Weighted Anderson clusters for a spin-½ Heisenberg strip with five sites, one triangle and one square per cell

Each cell n ∈ ℤ has spins aₙ, bₙ, cₙ, dₙ and fₙ of length ½ (ħ = 1), and

H = Σₙ [aₙ·bₙ + bₙ·cₙ + aₙ·cₙ + aₙ·dₙ + cₙ·fₙ + cₙ·aₙ₊₁ + dₙ·fₙ].

Bound the ground-state energy per cell, e, by sharing each coupling among its copies in a finite cluster, equally and then optimally.

Gaps come from the printed, rounded bounds.

If the translates of K add up to H, then e is at least K's lowest level. All bounds are verified and rounded outwards. On the consecutive sites a₁, b₁, c₁, d₁, f₁, a₂ (written a₁…a₂), equal shares give

K = a₁·b₁ + b₁·c₁ + a₁·c₁ + a₁·d₁ + c₁·f₁ + c₁·a₂ + d₁·f₁.

The sectors of K begin at −2.4833 for total spin 0 (5 multiplets), −2.291 for 1 (9), −0.884 for 2 (5) and 1.75 for 3 (1). So e ≥ −2.484.

On a₁…b₂, equal shares give

K = (1/2) (a₁·b₁ + a₂·b₂) + b₁·c₁ + a₁·c₁ + a₁·d₁ + c₁·f₁ + c₁·a₂ + d₁·f₁.

The sectors of K begin at −2.6221 for total spin ½ (14 multiplets), −2.240 for 3/2 (14), −0.885 for 5/2 (6) and 1.75 for 7/2 (1). So e ≥ −2.623.

The lowest multiplet has ⟨a₁·b₁⟩ = 0.14 and ⟨a₂·b₂⟩ = −0.64. To first order, moving part of a positive coupling to a copy with a higher mean raises the level. Optimizing and rounding gives

K = 0.85 a₁·b₁ + 0.15 a₂·b₂ + b₁·c₁ + a₁·c₁ + a₁·d₁ + c₁·f₁ + c₁·a₂ + d₁·f₁.

The sectors of K begin at −2.404 for total spin ½, −2.266 for 3/2, −0.883 for 5/2 and 1.75 for 7/2. So e ≥ −2.404.

Matrix-product states of bond dimension χ give e ≤ −1.936 (χ = 2), −2.170 (χ = 4), −2.196 (χ = 8), −2.204 (χ = 16), −2.207 (χ = 32) and −2.208 (χ = 48). For 13 of the 33 clusters tried, picked by their results, the table has the lower bound with equal shares, that level's total spin, and the bound with optimized shares. A gap is the distance to −2.208 as a fraction of |e| ≈ 2.208.

cluster | spins | states | equal shares | total spin | gap | optimized | gap | time
a₁…a₂ | 6 | 64 | −2.484 | 0 | 13% | −2.484 | 13% | 0.02 s
a₁…b₂ | 7 | 128 | −2.623 | ½ | 19% | −2.404 | 8.9% | 0.05 s
a₁…c₂ | 8 | 256 | −2.539 | 0 | 15% | −2.378 | 7.7% | 0.04 s
a₁…d₂ | 9 | 512 | −2.504 | ½ | 13% | −2.306 | 4.4% | 0.1 s
b₁…f₂ | 9 | 512 | −2.556 | ½ | 16% | −2.354 | 6.6% | 0.07 s
c₁…a₃ | 9 | 512 | −2.371 | ½ | 7.4% | −2.303 | 4.3% | 0.07 s
d₁…b₃ | 9 | 512 | −2.807 | ½ | 27% | −2.404 | 8.9% | 0.06 s
f₁…c₃ | 9 | 512 | −2.539 | ½ | 15% | −2.378 | 7.7% | 0.07 s
b₁…a₃ | 10 | 1024 | −2.657 | 0 | 20% | −2.298 | 4.1% | 0.2 s
a₁…a₃ | 11 | 2048 | −2.346 | ½ | 6.3% | −2.258 | 2.3% | 0.2 s
f₁…a₄ | 12 | 4096 | −2.346 | degenerate | 6.3% | −2.258 | 2.3% | 0.5 s
a₁…c₃ | 13 | 8192 | −2.399 | ½ | 8.7% | −2.258 | 2.3% | 1 s
c₁…a₄ | 14 | 16384 | −2.323 | 0 | 5.2% | −2.248 | 1.8% | 3 s

So −2.248 ≤ e ≤ −2.208. The lower bound comes from the row c₁…a₄, by a separate certificate that is not printed. Optimized, c₁…a₃ already beats the −2.323 of 14 spins with equal shares. The cluster d₁…b₃, which cuts a₁·d₁, c₁·f₁, c₁·a₂ on the left and b₃·c₃, a₃·c₃, a₃·d₃ on the right, leaves an optimized gap of 0.196, which is 2.1 times the 0.095 of c₁…a₃, which cuts b₁·c₁, a₁·c₁, a₁·d₁ on the left and a₃·b₃, a₃·c₃, a₃·d₃ on the right.

On c₁…a₄, the rounded shares below, listed from left to right, prove e ≥ −2.249. This cluster's −2.248 in the table above uses the shares before rounding. At the optimum, some state of the lowest level gives all copies of a term one mean. The means are uncertified.

term | copies' means at equal shares | new shares | common mean at the optimum | trial state
aₙ·bₙ | 0.05, −0.52 | 0.5, 0.5 | −0.194 | −0.155
bₙ·cₙ | −0.54, 0.02 | 0.58, 0.42 | −0.197 | −0.155
aₙ·cₙ | −0.18, −0.14 | 0.54, 0.46 | −0.222 | −0.283
aₙ·dₙ | −0.46, −0.32 | 0.44, 0.56 | −0.363 | −0.437
cₙ·fₙ | −0.34, −0.27, −0.26 | 0.04, 0.61, 0.35 | −0.362 | −0.438
cₙ·aₙ₊₁ | −0.44, −0.22, −0.63 | 0.21, 0.66, 0.13 | −0.380 | −0.281
dₙ·fₙ | −0.62, −0.50, −0.57 | 0, 0.54, 0.46 | −0.530 | −0.459

Periodic rings have the uncertified energies per cell −2.2835 for 2 cells (below [−2.248, −2.208]) and −2.2239 for 3 (inside).

With coupling J on dₙ·fₙ, the cluster a₁…b₂ has these rounded best shares. The upper bounds use χ ≤ 16.

J | equal-share bound | shares of aₙ·bₙ | e ≥ | e ≤
0.25 | −2.370 | 1, 0 | −2.135 | −2.004
0.5 | −2.432 | 1, 0 | −2.190 | −2.042
1.5 | −2.880 | 0.75, 0.25 | −2.696 | −2.511
2 | −3.180 | 0.75, 0.25 | −3.004 | −2.852